Barta's bound for the XXZ model on a 20-site fragment of the simple cubic lattice

For 20 spins 1/2, H = Σ (SᵢˣSⱼˣ + SᵢʸSⱼʸ + 2 SᵢᶻSⱼᶻ) over 34 bonds: 1–2, 1–5, 1–11, 2–3, 2–6, 2–12, 3–4, 3–7, 3–13, 4–8, 4–14, 5–6, 5–15, 6–7, 6–16, 7–8, 7–17, 8–18, 9–10, 9–12, 10–13, 11–12, 11–15, 12–13, 12–16, 13–14, 13–17, 14–18, 15–16, 16–17, 16–19, 17–18, 17–20, 19–20. Bound the lowest energy E with total Sᶻ = 0, and the step from E to the lowest energy with Sᶻ = 1.

Bounds are rounded outwards (lower ones down, upper ones up) unless marked “about”, and the stars' minima are rounded down. Errors and the step's range come from the printed bounds.

Rotating the sublattice {1,3,6,8,10,12,14,15,17,19} by π about z (Marshall) makes every exchange element −1/2, so E ≥ min Hψ/ψ for any ψ > 0 on the 184,756 configurations with 10 spins down. If a counts antiparallel bonds, ψ = 1 has Hψ/ψ = 17 − 1.5a. As a is at most 34 and averages 34×2×10×10/(20×19) = 340/19, −34 ≤ E ≤ −9.842.

Take ψ = tᵃ with t = 1.37. Exchanging an antiparallel bond's spins adds −½t^(the change in a) to the diagonal energy. The worst configuration at 13 of the 26 values of a:
a | configurations | down spins of the worst | Hψ/ψ
34 | 2 | {1,3,6,8,10,12,14,15,17,19} | −17 − ½(2t⁻² + 8t⁻⁴ + 8t⁻⁵ + 8t⁻⁶ + 4t⁻⁷ + 4t⁻⁸) ≥ −20.485
30 | 26 | {1,3,6,8,10,11,12,14,17,19} | −13 − ½(t⁴ + 1 + 2t⁻² + 4t⁻³ + 5t⁻⁴ + 6t⁻⁵ + 8t⁻⁶ + 2t⁻⁷ + t⁻⁸) ≥ −18.659
28 | 118 | {1,2,3,8,10,12,14,15,17,19} | −11 − ½(t⁶ + 1 + 5t⁻² + 4t⁻³ + 8t⁻⁴ + 4t⁻⁵ + 4t⁻⁶ + t⁻⁸) ≥ −18.809
26 | 594 | {1,3,6,8,10,12,14,15,16,19} | −9 − ½(t⁸ + t² + 6t⁻² + 4t⁻³ + 9t⁻⁴ + 4t⁻⁵ + t⁻⁶) ≥ −20.287
24 | 2326 | {1,3,6,8,9,12,14,15,16,19} | −7 − ½(t⁸ + 2t² + 1 + 7t⁻² + 4t⁻³ + 6t⁻⁴ + 2t⁻⁵ + t⁻⁶) ≥ −19.359
22 | 8110 | {1,3,4,6,10,12,13,14,15,19} | −5 − ½(t⁸ + 2t⁴ + t² + 2 + 2t⁻² + 2t⁻³ + 7t⁻⁴ + 4t⁻⁵ + t⁻⁶) ≥ −19.072
20 | 19,232 | {1,2,3,8,10,12,13,14,15,19} | −3 − ½(t⁸ + t⁶ + t² + 5 + 4t⁻¹ + 6t⁻² + 2t⁻⁴) ≥ −19.292
18 | 27,438 | {1,2,6,8,9,12,14,15,16,19} | −1 − ½(t⁸ + t⁶ + t⁴ + 3t² + 2 + 2t⁻¹ + 8t⁻²) ≥ −18.949
16 | 22,364 | {1,2,3,4,10,12,13,14,15,19} | 1 − ½(t⁸ + 2t⁶ + 2t⁴ + 4 + 2t⁻¹ + 4t⁻² + t⁻⁴) ≥ −19.277
14 | 9610 | {2,4,6,8,9,11,12,15,16,19} | 3 − ½(2t⁸ + 8t² + 4t) ≥ −19.658
12 | 2402 | {1,2,3,4,10…14,19} | 5 − ½(t⁸ + 2t⁶ + 5t⁴ + 2t + 2) ≥ −18.994
10 | 262 | {1…10} | 7 − ½(2t⁷ + 2t⁵ + 4t⁴ + 2t³) ≥ −16.502
8 | 38 | {1,2,3,4,9…14} | 9 − ½(2t⁸ + 2t⁶ + 4t⁴) ≥ −17.068
The other values of a give at least −19.351, so E ≥ −20.485. Raising t worsens the row a = 26, and lowering it a = 34. Numerically, those values of a hold 2.4% and 65% of the true state's weight.

For comparison, a star of d bonds with Sᶻ = m has its lowest level at −Δ/4 − ½√((d+1)²/4 + (Δ² − 1)m²) if |m| ≤ (d − 1)/2, where Δ = 2 is the zz coupling. Its polarized states, at Δd/4, lie higher. H is the sum of the stars of 2, 3, 4 and 5 bonds around {1,3,6,8,10,12,14,15,17,19}, with the minima −0.5 − ½√(1.5² + 3×0.5²), −0.5 − ½√(2² + 3×1²), −0.5 − ½√(2.5² + 3×1.5²) and −0.5 − ½√(3² + 3×2²), so E ≥ −2×1.367 − 4×1.823 − 2×2.303 − 2×2.792 = −20.216.

The eigenvector certifies −18.75749 ≤ E ≤ −18.75748. Barta's and Rayleigh's bounds, each optimized, with parameters counted after symmetry and errors relative to that upper end:
  tᵃ (1 parameter, 0.6 s): −20.427 (8.9%) and −17.951 (4.3%)
  a factor per bond (12 parameters, 1 s): −19.947 (6.3%) and −18.192 (3.0%)
  + pairs at distance 2 (27 parameters, 3 s): −19.180 (2.3%) and −18.422 (1.8%)
  + all pairs (50 parameters, 5 s): −19.010 (1.3%) and −18.563 (1.0%)
Rayleigh's best t is about 1.835, and at its unrounded value Barta's bound is about −180.1.

With 9 spins down, such functions give [−17.392, −16.498]. So by them alone the step lies between −17.392 + 18.563 = 1.171 and −16.498 + 19.01 = 2.512. That sector's eigenvector certifies [−16.73444, −16.73443], and the two eigenvectors narrow the difference to [2.02304, 2.02306].